Delsarte–Yudin bounds for 110 axes on ℝP³ with the frame potential (1 − r²)⁹

N = 110 undirected axes in ℝ⁴ act as classical particles. Two at an angle θ have the distance r = sin θ. (As unit quaternions they are orientations of a rigid body, and θ is half the rotation angle.) The energy E sums (1 − r²)⁹ over all 5995 pairs, and E₀ is its minimum.

Bounds are rounded outwards (lower ones down, upper ones up). Gaps come from the printed bounds, and shares of the gap are rounded so that they add up.

With t = cos²θ, a pair has f(t) = t⁹. The zonal polynomials of ℝP³ are P₁ = (4t − 1)/3, P₂ = (16t² − 12t + 1)/5, P₃ = (64t³ − 80t² + 24t − 1)/7, P₄ = (256t⁴ − 448t³ + 240t² − 40t + 1)/9, P₅ = (1024t⁵ − 2304t⁴ + 1792t³ − 560t² + 60t − 1)/11, P₆ = (4096t⁶ − 11264t⁵ + 11520t⁴ − 5376t³ + 1120t² − 84t + 1)/13, … By the addition theorem, each structure factor S_k = 1 + (1/55) Σ_pairs P_k(t) is a sum of squares. For h = Σ c_k P_k,
E = 6050 c₀ − 55 h(1) + Σ_pairs (f − h) + 55 Σ_(k≥1) c_k S_k,
so E₀ ≥ 6050 c₀ − 55 h(1) if h ≤ f and c₁, c₂, … ≥ 0.

Where should h touch f? The uniform moments are ⟨t^j⟩ = 1/4, 1/8, 5/64, 7/128, 21/512, 33/1024, 429/16384, … If S₁ to S_m vanished, a particle's 109 partners would have Σ t^j = 110⟨t^j⟩ − 1 = 53/2, 51/4, 243/32, 321/64, 899/256, 1303/512, 15403/8192, … up to j = m. Rule m, the Gauss or Radau quadrature for these sums, puts w partners at each root t of a polynomial. As f's derivatives are nonnegative, its Hermite interpolant there is an h ≤ f. Each has c_k ≥ 0, and proves E₀ ≥ 55 Σ w f. The last column is the rule's own 1 + Σ w P_(m+1)(t), which no real configuration can make negative. All entries are calculated from the unrounded t and w.
m | polynomial | t (w) | f(t) | lower bound | S_(m+1)
1 | 218t − 53 | 0.243 (109) | 2.967×10⁻⁶ | 0.01 | −20
2 | t(106t − 51) | 0 (53.92), 0.481 (55.08) | 0, 0.001382 | 4.1 | −13
3 | 160t² − 114t + 9 | 0.090 (77.69), 0.622 (31.31) | 4.041×10⁻¹⁰, 0.01395 | 24.0 | −9.2
4 | t(240t² − 224t + 39) | 0 (35.26), 0.232 (53.7), 0.702 (20.04) | 0, 1.914×10⁻⁶, 0.04129 | 45.5 | −6.0
5 | 2400t³ − 2720t² + 732t − 27 | 0.044 (56.36), 0.346 (38.01), 0.743 (14.63) | 5.825×10⁻¹³, 7.143×10⁻⁵, 0.06936 | 55.97 | −2.9
6 | t(432t³ − 552t² + 190t − 15) | 0 (23.83), 0.112 (42.89), 0.407 (29.56), 0.758 (12.71) | 0, 2.876×10⁻⁹, 0.0003090, 0.08256 | 58.211 | 1.4
At m = 7, 3328t⁴ − 3808t³ + 960t² + 20t − 5 has a root outside (0, 1). Rule 6 has S₈ = 7.3, S₉ = −4.7, S₁₀ = 1.6, S₁₁ = 0.86, S₁₂ = 1.1.

For an explicit h of degree 5, round the nodes to 0.05, 0.05, 0.35, 0.35, 0.75, 0.75 (doubled where h is tangent). Calculated unrounded and shown to 6 decimals (or to one digit where that would give 0), f's divided differences are
order 0: 2×10⁻¹², 2×10⁻¹², 0.000079, 0.000079, 0.075085, 0.075085
order 1: 4×10⁻¹⁰, 0.000263, 0.002027, 0.187515, 0.901016
order 2: 0.000876, 0.00588, 0.46372, 1.783754
order 3: 0.016681, 0.654057, 3.300085
order 4: 0.910538, 3.780039
order 5: 4.099288
h = 2×10⁻¹² + (4×10⁻¹⁰)(t − 0.05) + 0.000876(t − 0.05)² + 0.016681(t − 0.05)²(t − 0.35) + 0.910538(t − 0.05)²(t − 0.35)² + 4.099288(t − 0.05)²(t − 0.35)²(t − 0.75)
= −0.000675 + 0.032088t − 0.485986t² + 2.547184t³ − 5.443358t⁴ + 4.099288t⁵
= 0.016049 + 0.120057 P₁ + 0.218015 P₂ + 0.217492 P₃ + 0.132892 P₄ + 0.044035 P₅.
Here f − h = (t − 0.05)²(t − 0.35)²(t − 0.75)² f⁽⁶⁾(ξ)/720 ≥ 0, h(1) = 0.74854 and E₀ ≥ 55.9.

Rule 6 violates S₉ ≥ 0. Linear programs go further, with h ≤ f proved in interval arithmetic.
degree | k > 6 held at S_k ≈ 0 | nearest shells t (w) with w ≥ 0.01, uncertified | lower bound | next S_k ≤ −0.002 (k ≤ 22) | seconds
9 | 9 | 0.147 (34.4), 0.421 (27.16), 0.76 (12.44) | 58.353 | S₁₀ = −3.4 | 0.09
10 | 9, 10 | 0.226 (21.79), 0.444 (22.57), 0.762 (12.11) | 58.466 | S₁₁ = −1.9 | 0.1
11 | 9, 10, 11 | 0.292 (18.9), 0.466 (17.75), 0.763 (11.9) | 58.511 | S₁₄ = −1.8 | 0.1
14 | 9, 10, 11, 14 | 0.301 (18.54), 0.469 (17.06), 0.763 (11.88) | 58.514 | S₁₇ = −1.4 | 0.1
22 | 9, 10, 11, 14, 17, 18 | 0.305 (18.22), 0.47 (16.81), 0.763 (11.87) | 58.515 | – | 0.1

The best of 633 numerical descents has, numerically, 110 inequivalent sites, with t from 4×10⁻⁷ to 0.822. Its verified energy gives 58.515 ≤ E₀ ≤ 58.836. Random positions average 111.19, so the correlation energy (the amount that the upper bound saves) is 52.35. Relative to the correlation energy, the gap is 112% at degree 1, 105% at 2, 67% at 3, 25% at 4, 5.5% at 5, 1.2% at 6, 0.92% at 9, 0.71% at 10, 0.62% at 11, 0.62% at 14 and 0.61% at 22.

Of the remaining gap of 0.321, Σ (f − h) supplies 45.8% (all shares are uncertified, and from unrounded values). Here the trial's pairs are assigned to the relaxed optimum's nearest shell in t:
r | partners, relaxed | partners, trial | share of gap
0.486 | 11.9 | 12.45 | 39.4%
0.728 | 16.8 | 15.36 | 5.8%
0.834 | 18.2 | 19.49 | 0.5%
0.933 | 21.2 | 15.98 | 0.1%
0.963 | 12.9 | 17.6 | under 0.1%
0.992 | 20.6 | 17.76 | under 0.1%
1.000 | 7.35 | 10.35 | under 0.1%
The S_k supply 54.2%, with 16.6% from those that the next table leaves out. Forbidding P_k at degree 22 adds the last column to the relative gap. A 0 means zero within the solvers' tolerance.
k | c_k | relaxed S_k | trial S_k | share of gap | loss
1 | 0.130 | 0 | 0.00019 | 0.4% | 112%
2 | 0.238 | 0 | 0.00041 | 1.7% | 111%
4 | 0.164 | 0 | 0.00096 | 2.7% | 57%
5 | 0.0712 | 0 | 0.0064 | 7.9% | 23%
6 | 0.0167 | 0 | 0.044 | 12.6% | 3.3%
7 | 0 | 2.6 | 3.2 | 0% | 0
8 | 0 | 3.3 | 1.9 | 0% | 0
9 | 0.00188 | 0 | 0.38 | 12.3% | 0.44%

No slack term can exceed the gap, so a ground state has S₁ ≤ 0.321/(55c₁) ≤ 0.045.